Seven quantum particles joined as a network of 14 bonds: bounds from springs

Seven distinguishable particles of mass 1, except that number 7 has mass 4, move in the three-dimensional continuum at zero total momentum. They are bonded along 15, 16, 17, 24, 25, 26, 27, 34, 35, 36, 37, 46, 47, 57, and H = Σpᵢ²/2mᵢ + Σ_bonds v(r), with ħ = 1. Bound the ground-state energy E for v = −1/r and v = r⁶.

Bounds are rounded outwards (lower ones down, upper ones up), and the constants in their formulas in the safe direction. Percentages come from the printed numbers.

If the kinetic energy is at least Σap², with each p conjugate to its bond, then E is at least the sum of the lowest levels e(a) of ap² + v. The naive split divides each particle's 1/2m equally among its bonds. Any springs kr²/2 on the bonds give a split that wastes nothing: if their ground state has ⟨r²⟩ = (3/2)D on a bond, then a = kD²/2 and p = Σₗ⟨rₗ·r⟩pₗ/⟨r²⟩ (optimized Hall–Post). In the tables D, a and e are rounded down in turn, and sums count each bond of a row. For k = 1 the normal modes' z = ω² solve (z − 4)(4z⁵ − 81z⁴ + 630z³ − 2345z² + 4166z − 2820) = 0, and are 1.95, 2.78, 3.87, 4, 5.23, 6.42, so Σω = ΣD ≈ 11.85.
bonds | naive a | D | a
15 | 1/6 + 1/8 = 7/24 | 0.9724 | 0.4727
16 | 1/6 + 1/8 = 7/24 | 0.9923 | 0.4923
17 | 1/6 + 1/40 = 23/120 | 0.7498 | 0.2811
24, 34 | 1/8 + 1/8 = 1/4 | 0.9087 | 0.4128
25, 35 | 1/8 + 1/8 = 1/4 | 0.9254 | 0.4281
26, 36 | 1/8 + 1/8 = 1/4 | 0.9195 | 0.4227
27, 37 | 1/8 + 1/40 = 3/20 | 0.6814 | 0.2321
46 | 1/8 + 1/8 = 1/4 | 0.9080 | 0.4122
47 | 1/8 + 1/40 = 3/20 | 0.6863 | 0.2355
57 | 1/8 + 1/40 = 3/20 | 0.6726 | 0.2261

For v = −1/r, scaling gives e(a) = −0.25/a. The best springs obey k ∝ 1/D^(3/2), solved by iteration (0.06 s) and rounded.
bond | naive e | e at k = 1 | tuned k | D | a | e
15 | −0.8572 | −0.5289 | 0.46 | 1.3028 | 0.3903 | −0.6406
16 | −0.8572 | −0.5079 | 0.4 | 1.4264 | 0.4069 | −0.6145
17 | −1.3044 | −0.8894 | 0.74 | 0.9519 | 0.3352 | −0.7459
24 (×2) | −1.0000 | −0.6057 | 0.56 | 1.1417 | 0.3649 | −0.6852
25 (×2) | −1.0000 | −0.5840 | 0.55 | 1.1609 | 0.3706 | −0.6746
26 (×2) | −1.0000 | −0.5915 | 0.48 | 1.2632 | 0.3829 | −0.6530
27 (×2) | −1.6667 | −1.0772 | 0.99 | 0.7824 | 0.3030 | −0.8251
46 | −1.0000 | −0.6066 | 0.49 | 1.2457 | 0.3801 | −0.6578
47 | −1.6667 | −1.0616 | 0.98 | 0.7865 | 0.3031 | −0.8249
57 | −1.6667 | −1.1058 | 1 | 0.7753 | 0.3005 | −0.8320
Summing over bonds gives E ≥ −16.6856 (naive), −10.4170 (k = 1) and −9.9915 (tuned k). Parabolas α + 0.401 kr²/2 that touch v lie above it, so envelope theory gives Σα + (3/2)Σω ≤ −13.3192 + 14.0230 × √0.401, and E ≤ −4.4391. A Gaussian with variances sD has ⟨H⟩ ≤ 3.5058/s − 10.903/√s, so E ≤ −8.4770 at s = 0.413. Write it as exp(−ρ²/4s). Any function of this hyperradius ρ sees at most −0.77907∇² − 44.298/ρ in 18 dimensions, the operator that reproduces those terms, so E ≤ −8.7155.
Thus −9.9915 ≤ E ≤ −8.7155. Relative to the best upper bound, the three splits fall short by 91%, 20% and 15%, and the envelope misses by 49%. Tuning the springs closes 25% of the gap left at k = 1.

For v = r⁶, scaling gives e(a) ≥ 4.33859 a^(3/4). The best springs obey k ∝ D², solved by iteration (0.06 s) and rounded.
bond | naive e | e at k = 1 | tuned k | D | a | e
15 | 1.721 | 2.4733 | 0.99 | 1.0280 | 0.5231 | 2.6686
16 | 1.721 | 2.5498 | 1 | 1.0336 | 0.5341 | 2.7106
17 | 1.256 | 1.6749 | 0.68 | 0.8511 | 0.2462 | 1.5164
24 (×2) | 1.533 | 2.2343 | 0.91 | 0.9896 | 0.4455 | 2.3658
25 (×2) | 1.533 | 2.2961 | 0.94 | 0.9984 | 0.4684 | 2.4564
26 (×2) | 1.533 | 2.2744 | 0.9 | 0.9806 | 0.4327 | 2.3146
27 (×2) | 1.045 | 1.4507 | 0.6 | 0.7989 | 0.1914 | 1.2554
46 | 1.533 | 2.2319 | 0.88 | 0.9731 | 0.4166 | 2.2497
47 | 1.045 | 1.4667 | 0.61 | 0.8063 | 0.1982 | 1.2887
57 | 1.045 | 1.4225 | 0.58 | 0.7847 | 0.1785 | 1.1914
Summing over bonds gives E ≥ 19.609 (naive), 28.3301 (k = 1) and 28.4098 (tuned k). Parabolas α + 3.8 kr²/2 that touch v lie below it, so envelope theory gives Σα + (3/2)Σω ≥ −10.570 + 16.253 × √3.8, and E ≥ 21.112. A Gaussian with variances sD has ⟨H⟩ ≤ 4.0634/s + 1215.1 s³, so E ≤ 29.652 at s = 0.183. Functions of its hyperradius see at most −0.90298∇² + 0.15343 ρ⁶ in 18 dimensions, so E ≤ 29.293.
Thus 28.4098 ≤ E ≤ 29.293. Relative to the best upper bound, the three splits fall short by 33%, 3.3% and 3.0%, and the envelope misses by 28%. Tuning the springs closes 8% of the gap left at k = 1.